³¹P in the d5/2–s1/2–d3/2 shell model with a Gaussian force, spin 1/2

³¹P is modelled as seven protons and eight neutrons outside an inert ¹⁶O core, in the finite basis of the orbits 0d5/2, 1s1/2 and 0d3/2 at ε = 0, 0.9 and 5.1 MeV. They interact only through the force v exp(−r₁₂²/(0.6 b)²), for oscillator orbitals of length b, with v = −60, −60, 12 and 12 MeV in triplet-even, singlet-even, triplet-odd and singlet-odd states. Bound E, the lowest of the 3,279 levels with spin I = 1/2.

Bounds are rounded outwards (lower ones down, upper ones up). Gaps come from the printed numbers, and each set of other percentages is rounded to sum to 100%, counting any unlisted rest.

Diagonal elements of the interaction V, in MeV:
d5/2–d5/2, J = 0…5: −1.99, −1.05, −0.47, −0.71, −0.23, −1.36
d5/2–s1/2, J = 2, 3: −0.43, −1.19 (T = 0) and −0.68, 0.09 (T = 1)
d5/2–d3/2, J = 1…4: −2.49, −1.13, −0.60, −1.36 (T = 0) and 0.15, −0.18, 0.06, −1.08 (T = 1)
s1/2–s1/2, J = 0, 1: −1.68, −1.68
s1/2–d3/2, J = 1, 2: −1.19, −0.68 (T = 0) and 0.09, −0.43 (T = 1)
d3/2–d3/2, J = 0…3: −1.27, −0.85, −0.27, −1.13
Between J = 0 pairs in d5/2, s1/2, d3/2, V ≈ [−1.99, −0.66, −1.75; −0.66, −1.68, −0.54; −1.75, −0.54, −1.27].

Average over all determinants of protons (d5/2)⁶ (s1/2)¹, neutrons (d5/2)⁶ (s1/2)². Pair counts times means of the unrounded V, isospin 0 then 1, are 21·(−1.10061) + 45·(−0.42632) for d5/2–d5/2, 9·(−0.87294) + 27·(−0.23420) for d5/2–s1/2 and 1.5·(−1.68307) + 1.5·(−1.68307) for s1/2–s1/2. With Σε = 2.7, this centroid, taken without regard to spin, is −58.83.

H is the sum over 105 pairs of V + (ε₁ + ε₂)/14, whose lowest eigenvalues, with their (J, T), are at least −3.529 (0, 1), −3.512 (1, 0), −1.834 (3, 0) and −1.708 (2, 1). So E ≥ 105·(−3.529) ≥ −370.55. By Sasaki's bound one pair state holds at most (15 − 1)/2 = 7 pairs, so filling the multiplets gives E ≥ 21·(−3.529) + 21·(−3.512) + 49·(−1.834) + 14·(−1.708) ≥ −261.64.

Minimizing ⟨H⟩ over two-body density matrices that obey necessary conditions gives a lower bound. Coupled to good angular momentum, the matrix has 63 entries, with ⟨I²⟩ = 3/4 and ⟨T²⟩ ≥ 3/4. D, Q and G require ⟨O†O⟩ ≥ 0 for O = aa, a†a† and a†a, and T1 and T2 require ⟨O†O + OO†⟩ ≥ 0 for a†a†a† and a†a†a, in blocks labelled by the rank and isospin of O. Where a row's optimum clearly violates a block not yet imposed, one is named.
conditions | blocks, largest size | E ≥ | gap | violated eigenvalue | time
D | 10, 5 | −267.02 | 7969% | G(1, 0): −17 | 30 ms
DQ | 20, 5 | −112.72 | 1989% | G(1, 0): −2.8 | 50 ms
DG | 22, 8 | −66.09 | 181% | Q(3, 0): −0.13 | 70 ms
DQG | 32, 8 | −65.37 | 153% | T2(3/2, 1/2): −0.12 | 90 ms
+T1 | 45, 22 | −64.84 | 133% | T2(3/2, 1/2): −0.070 | 0.2 s
+T2 | 60, 66 | −63.83 | 94% | – | 1 s
From above, diagonalization (44,133 states, 8 s) gives −61.41. So −63.83 ≤ E ≤ −61.41 MeV, with the lower bound from the +T2 row, whose own certificate isn't printed. Gaps to that upper bound are shares of 2.58 MeV, the trial state's gain below the centroid.

In the trial state, the DQG certificate's squares make up its gap of 3.96 MeV (G 83%, Q 15%, D 2%). Of its 12 G blocks, these matter most. Listed, from unrounded values, are the lowest eigenvalue at the DQ optimum, the MeV lost if the block is dropped, its squares' value in the trial state, and the main transitions in its leading square.
block | eigenvalue | loss | value | transitions
(1, 0) | −2.80 | 8.7 | 0.57 | 53% d3/2→d5/2, 20% d3/2→d3/2, 12% d5/2→d5/2
(1, 1) | −1.35 | 3.2 | 1.13 | 54% d3/2→d5/2, 18% d5/2→d5/2, 14% s1/2→s1/2
(2, 0) | −2.73 | 1.3 | 0.73 | 60% d3/2→s1/2, 12% s1/2→d5/2, 9% d3/2→d5/2
(3, 0) | −2.64 | 1.2 | 0.39 | 70% d3/2→d5/2, 19% d3/2→d3/2, 4% d5/2→s1/2
(2, 1) | −0.64 | 0.55 | 0.28 | 31% d3/2→d5/2, 21% d3/2→s1/2, 20% s1/2→d5/2
(4, 0) | −1.29 | 0.24 | 0.12 | 87% d3/2→d5/2, 13% d5/2→d3/2
(0, 1) | −1.31 | 0.015 | 0.03 | 53% d5/2→d5/2, 41% d3/2→d3/2, 6% s1/2→s1/2

The orbits' occupations (uncertified), and the number of pairs in the fullest J = 0 isotriplet:
optimum | d5/2 | s1/2 | d3/2 | pairs
DQ | 7.66 | 2.38 | 4.96 | 24.71
DQG | 10.54 | 3.20 | 1.26 | 3.39
+T1 | 10.33 | 3.33 | 1.34 | 3.30
+T2 | 10.63 | 3.47 | 0.89 | 3.26
diagonalization | 11.42 | 2.95 | 0.63 | 3.04

With ⟨H⟩ ≤ −61.41 added, the last rung proves that the lowest state has, on average, 8.91 to 11.84 nucleons in d5/2, 1.72 to 4.00 in s1/2 and 0.10 to 2.73 in d3/2. So d5/2 holds at least 0.16 fewer than the 12 of simple filling.